Order of two Bloch levels at M in a simple cubic lattice with space group Pm3̄m

A particle in the infinite continuum has H = −∇² + V, with

V = −3 C₁ + 2 C₂
C₁ = cos x cos y cos z
C₂ = cos 2x cos y cos z + cyclic

Lengths are in units of a/2π and energies of (2πħ/a)²/2m, for a cube of side a. Reciprocal vectors G = (h, j, l) have integer entries, and |G|² = h² + j² + l².

At Bloch vector k = (1/2, 1/2, 0), sector A is even under (x, y, z) → (−y, −x, z) and (−y, −x, −z), and odd under (−x, y, z). Sector B is even under (−x, y, z) and (x, y, −z), and odd under (x, −y, z). Bound their lowest levels, E_A and E_B, and Δ = E_B − E_A. “+ cyclic” adds the two images, under x → y → z → x, of all the terms before it in its sum.

Bounds are rounded outwards (lower ones down, upper ones up), and each term in a sum's upper bound is rounded up. Percentages, and bounds on Δ for this V, come from the printed numbers.

Term by term V ≥ −(3×1 + 2×3) = −9, and subdividing the cell proves V ≥ v = −5.07.

Sector A has symmetrized waves of kinetic energy 0.5, 1.5, 2.5, …, of which nine are needed.

function | kinetic energy t | mean square
f₁ = sin(x/2) sin(y/2) | 0.5 | 1/4
f₂ = sin(x/2) sin(y/2) cos z | 1.5 | 1/8
f₃ = sin(3x/2) sin(y/2) cos z + sin(x/2) sin(3y/2) cos z | 3.5 | 1/4
f₄ = sin(x/2) sin(y/2) cos 2z | 4.5 | 1/8
f₅ = sin(3x/2) sin(3y/2) cos z | 5.5 | 1/8
f₆ = sin(3x/2) sin(y/2) cos 2z + sin(x/2) sin(3y/2) cos 2z | 6.5 | 1/4
f₇ = sin(5x/2) sin(y/2) cos z + sin(x/2) sin(5y/2) cos z | 7.5 | 1/4
f₈ = sin(3x/2) sin(3y/2) cos 2z | 8.5 | 1/8
f₉ = sin(5x/2) sin(3y/2) cos z + sin(3x/2) sin(5y/2) cos z | 9.5 | 1/4

C₁f₁ = (1/4) f₂ − (1/4) f₃ + (1/4) f₅
C₂f₁ = (1/4) f₃ + (1/4) f₄ − (1/2) f₅ − (1/4) f₆ − (1/4) f₇ + (1/4) f₈ + (1/4) f₉
Vf₁ = −0.75 f₂ + 1.25 f₃ + 0.5 f₄ − 1.75 f₅ − 0.5 f₆ − 0.5 f₇ + 0.5 f₈ + 0.5 f₉

So f₁ has energy θ = 0.5, and squared couplings (after normalization) w₂ = 0.75²/2 = 0.28125, w₃ = 1.25² = 1.5625, w₄ = 0.5²/2 = 0.125, w₅ = 1.75²/2 = 1.53125, w₆ = 0.5² = 0.25, w₇ = 0.5² = 0.25, w₈ = 0.5²/2 = 0.125 and w₉ = 0.5² = 0.25. Orthogonal to f₁, H ≥ t + v ≥ 1.5 − 5.07 = −3.57. By the Schur complement, any E below −3.57 with Σ w/(t + v − E) ≤ θ − E is a lower bound. At E = −3.67 the sum is 0.28125/0.1 + 1.5625/2.1 + 0.125/3.1 + 1.53125/4.1 + 0.25/5.1 + 0.25/6.1 + 0.125/7.1 + 0.25/8.1 ≤ 2.813 + 0.745 + 0.041 + 0.374 + 0.050 + 0.041 + 0.018 + 0.031 = 4.113, and θ − E = 4.17, so E_A ≥ −3.67. Temple's inequality gives nothing from f₁, since −3.57, the bound on the sector's second level, doesn't exceed θ. V averages 0.25 in f₃, so f₁ + u f₃ has energy (0.5 + 2.5 u + 3.75 u²)/(1 + u²), and u = −0.34 gives E_A ≤ 0.08.

Sector B starts at t = 0.5, 1.5, 2.5, …, of which 13 are needed.

function | t | mean square
g₁ = cos(x/2) sin(y/2) | 0.5 | 1/4
g₂ = cos(x/2) sin(y/2) cos z | 1.5 | 1/8
g₃ = cos(3x/2) sin(y/2) cos z | 3.5 | 1/8
g₄ = cos(x/2) sin(3y/2) cos z | 3.5 | 1/8
g₅ = cos(x/2) sin(y/2) cos 2z | 4.5 | 1/8
g₆ = cos(3x/2) sin(3y/2) cos z | 5.5 | 1/8
g₇ = cos(3x/2) sin(y/2) cos 2z | 6.5 | 1/8
g₈ = cos(x/2) sin(3y/2) cos 2z | 6.5 | 1/8
g₉ = cos(5x/2) sin(y/2) cos z | 7.5 | 1/8
g₁₀ = cos(x/2) sin(5y/2) cos z | 7.5 | 1/8
g₁₁ = cos(3x/2) sin(3y/2) cos 2z | 8.5 | 1/8
g₁₂ = cos(5x/2) sin(3y/2) cos z | 9.5 | 1/8
g₁₃ = cos(3x/2) sin(5y/2) cos z | 9.5 | 1/8

C₁g₁ = −(1/4) g₂ − (1/4) g₃ + (1/4) g₄ + (1/4) g₆
C₂g₁ = −(1/4) g₃ − (1/4) g₄ − (1/4) g₅ − (1/4) g₇ + (1/4) g₈ − (1/4) g₉ + (1/4) g₁₀ + (1/4) g₁₁ + (1/4) g₁₂ + (1/4) g₁₃
Vg₁ = 0.75 g₂ + 0.25 g₃ − 1.25 g₄ − 0.5 g₅ − 0.75 g₆ − 0.5 g₇ + 0.5 g₈ − 0.5 g₉ + 0.5 g₁₀ + 0.5 g₁₁ + 0.5 g₁₂ + 0.5 g₁₃

Here θ = 0.5, and w₂ = 0.75²/2 = 0.28125, w₃ = 0.25²/2 = 0.03125, w₄ = 1.25²/2 = 0.78125, w₅ = 0.5²/2 = 0.125, w₆ = 0.75²/2 = 0.28125, w₇ = 0.5²/2 = 0.125, w₈ = 0.5²/2 = 0.125, w₉ = 0.5²/2 = 0.125, w₁₀ = 0.5²/2 = 0.125, w₁₁ = 0.5²/2 = 0.125, w₁₂ = 0.5²/2 = 0.125 and w₁₃ = 0.5²/2 = 0.125. E must stay below 1.5 − 5.07 = −3.57. At E = −3.66 the sum is 0.28125/0.09 + 0.8125/2.09 + 0.125/3.09 + 0.28125/4.09 + 0.25/5.09 + 0.25/6.09 + 0.125/7.09 + 0.25/8.09 ≤ 3.125 + 0.389 + 0.041 + 0.069 + 0.050 + 0.042 + 0.018 + 0.031 = 3.765, and θ − E = 4.16, so E_B ≥ −3.66. Temple fails, as −3.57 ≤ θ. V averages −0.25 in g₂, so g₁ + u g₂ has energy (0.5 + 0.75 u + 0.625 u²)/(1 + 0.5 u²), and u = −0.73 gives E_B ≤ 0.23.

So far −3.74 ≤ Δ ≤ 3.9, which leaves the order open. Now let P project on a sector's n functions of least kinetic energy, listed above or not. Ritz's upper bound ignores the rest. Schur's lower bound keeps the couplings to them, but lowers V to −5.07 among them. Aronszajn's lowers W = V + 5.07 ≥ 0 to WP(PWP)⁻¹PW, and also bounds the second level, which Temple's inequality needs.

sector | n | Ritz (upper) | Schur | Aronszajn | Temple | (upper − best lower)/splitting | time
A | 1 | 0.50 | −3.67 | −3.59 | no bound | 2.7×10⁴% | 4 ms
A | 3 | 0.19 | −2.64 | −2.02 | no bound | 1.5×10⁴% | 4 ms
A | 7 | −0.41 | −0.97 | −0.83 | −3.47 | 2805% | 4 ms
A | 16 | −0.616 | −0.673 | −0.667 | −1.101 | 341% | 5 ms
A | 38 | −0.6539 | −0.6557 | −0.6557 | −0.6846 | 12% | 7 ms
A | 85 | −0.6553863 | −0.6553947 | −0.6553945 | −0.6556693 | 0.055% | 15 ms
A | 189 | −0.65539379 | −0.65539380 | −0.65539381 | −0.65539395 | 6.7×10⁻⁵% | 57 ms
B | 1 | 0.50 | −3.66 | −3.59 | no bound | 2.7×10⁴% | 4 ms
B | 4 | 0.14 | −2.21 | −1.89 | no bound | 1.4×10⁴% | 4 ms
B | 9 | −0.33 | −0.99 | −0.88 | −2.44 | 3673% | 5 ms
B | 21 | −0.580 | −0.672 | −0.662 | −1.069 | 548% | 5 ms
B | 52 | −0.6376 | −0.6411 | −0.6409 | −0.6773 | 22% | 10 ms
B | 119 | −0.640386 | −0.640423 | −0.640422 | −0.641176 | 0.24% | 33 ms
B | 264 | −0.64041869 | −0.64041873 | −0.64041874 | −0.64042006 | 0.00027% | 0.1 s

Hence 0.01497506 ≤ Δ ≤ 0.01497511, and A is lower. Among all the levels at this k (uncertified), E_A is band 1 and E_B is shared by bands 2 and 3.

First-order perturbation theory gives Δ = 0, missing the splitting. Second order gives 0.5 − 0.28125/1 − 1.5625/3 − 0.125/4 − 1.53125/5 − 0.25/6 − 0.25/7 − 0.125/8 − 0.25/9 ≈ −0.7604 for A, which is provably too low, by about 701% of |Δ|. For B it gives 0.5 − 0.28125/1 − 0.8125/3 − 0.125/4 − 0.28125/5 − 0.25/6 − 0.25/7 − 0.125/8 − 0.25/9 ≈ −0.2604, which is provably too high, by about 2538% of |Δ|.

With λV in place of V, the two unrounded second-order sums predict Δ ≈ 0.5 λ².

λ | predicted | certified Δ
−1 | 0.500 | [1.90, 1.91]
0.25 | 0.0313 | [0.0176, 0.0177]
0.5 | 0.125 | [0.0338, 0.0339]
1 | 0.500 | [0.0149, 0.0150]
2 | 2.00 | [0.000666, 0.000667]
4 | 8.00 | [−0.000002, 0.000027]